The magnetization curve of the spin-(1, ½, ½) Heisenberg bond-alternating diamond chain

Each cell n ∈ ℤ has spins aₙ, bₙ and cₙ of lengths 1, ½ and ½ (ħ = 1), and

H = H₀ − h Sᶻ_total, with H₀ = Σₙ [−aₙ·bₙ − aₙ·cₙ + 1.5 (bₙ·aₙ₊₁ + cₙ·aₙ₊₁) + bₙ·cₙ].

Bound M, the ground state's Sᶻ per cell, for h ≥ 0.

Bounds on energies, M and h are rounded outwards (lower ones down, upper ones up). Widths come from the printed bounds.

Let e(h) be the ground-state energy per cell. At h = 0.75, the translates of

K = −a₁·b₁ − a₁·c₁ + 1.5 b₁·a₂ + 1.5 c₁·a₂ + b₁·c₁ − 0.75 aᶻ₂ − 0.75 bᶻ₁ − 0.75 cᶻ₁

add up to H. The lowest sectors of K begin at −3.239 for total Sᶻ = −1 (8 states), −3.338 for 0 (10), −3.3964 for 1 (8) and −2.705 for 2 (4). So e(0.75) ≥ −3.397.

Below, L ≤ e comes in the same way from clusters of up to eight spins, with the best added operator that cancels between translates. These are separate certificates, which are not printed, and L(0.75) = −3.179 improves on the bound from K. A matrix-product state with ⟨H₀⟩ ≤ ε and magnetization m (both rounded safely) gives e ≤ U = ε − hm, rounded up. Reversing all spins shows that M ≥ 0 for h > 0. A ground state at h is a trial state at h′, so (h′ − h)M ≤ U(h) − L(h′), and the best h′ on each side gives the last column. A cluster certificate proves M = 2 for h > 3.001.

h | ε | m | U | L | proved M
0 | −3.1141 | 0 | −3.1141 | −3.156 | within ±0.087
0.25 | −3.1141 | 0 | −3.1141 | −3.157 | 0 to 0.13
0.5 | −3.1141 | 0 | −3.1141 | −3.161 | 0 to 0.26
0.75 | −3.003 | 0.1755 | −3.1346 | −3.179 | 0 to 0.44
1 | −2.8626 | 0.3359 | −3.1985 | −3.249 | 0.07 to 0.61
1.25 | −2.6744 | 0.503 | −3.3031 | −3.352 | 0.24 to 0.76
1.5 | −2.438 | 0.6749 | −3.4503 | −3.501 | 0.40 to 0.92
1.75 | −2.1529 | 0.8503 | −3.6409 | −3.68 | 0.57 to 1.06
2 | −1.8759 | 1 | −3.8759 | −3.919 | 0.78 to 1.18
2.25 | −1.5881 | 1.1327 | −4.1366 | −4.169 | 0.91 to 1.39
2.5 | −1.084 | 1.3447 | −4.4457 | −4.484 | 1.10 to 1.59
2.75 | −0.4311 | 1.5931 | −4.8121 | −4.842 | 1.31 to 1.76
3 | 0.75001 | 2 | −5.24999 | −5.25001 | 1.63 to 2
3.25 | 0.75 | 2 | −5.75 | −5.75 | 2

The trial states stay at m ≈ 0 from h = 0 to 0.5, but with U − L up to 0.0469 there, M is held only loosely. The trial state at h = 0 has, averaged over n, ⟨aₙ·bₙ⟩ = 0.322, ⟨aₙ·cₙ⟩ = 0.322, ⟨bₙ·aₙ₊₁⟩ = −0.907, ⟨cₙ·aₙ₊₁⟩ = −0.907 and ⟨bₙ·cₙ⟩ = 0.250.

At h = 0.25, the rows 0 and 0.75 give (−3.156 + 3.1141)/0.25 ≤ M ≤ (−3.1141 + 3.179)/0.5. That interval depends on the cluster (a run of sites in the order a₁, b₁, c₁, a₂, …) as follows. The row a₁…a₂ beats the −3.397 of K on the same cluster, because K has only simple weights and no other added operator.

best of up to three clusters of each length, by the sum of both L | L(0) | L(0.75) | M(0.25) | width, as a part of saturation | time
a₁…a₂ | −3.289 | −3.344 | 0 to 0.46 | 23% | 0.1 s
c₁…a₃ | −3.289 | −3.334 | 0 to 0.44 | 22% | 0.2 s
b₁…a₃ | −3.289 | −3.289 | 0 to 0.35 | 18% | 0.2 s
a₁…a₃ | −3.174 | −3.19 | 0 to 0.16 | 8.0% | 1 s
first table (up to 8 spins) | −3.156 | −3.179 | 0 to 0.13 | 6.5% | 4 s

The rounded table can't prove an exactly flat plateau, but it limits how wide one can be. A state of magnetization M has ⟨H₀⟩ ≥ L + hM for every row of the first table. To be a ground state it must lie at or below every trial energy, which is possible only between the fields listed here for chosen values of M.

M | ⟨H₀⟩ ≥ | lowest h | highest h
0 | −3.156 | 0 | (−3.003 + 3.156)/0.1755 ≤ 0.88
1 | −1.919 | (−1.919 + 2.438)/(1 − 0.6749) ≥ 1.59 | (−1.084 + 1.919)/(1.3447 − 1) ≤ 2.43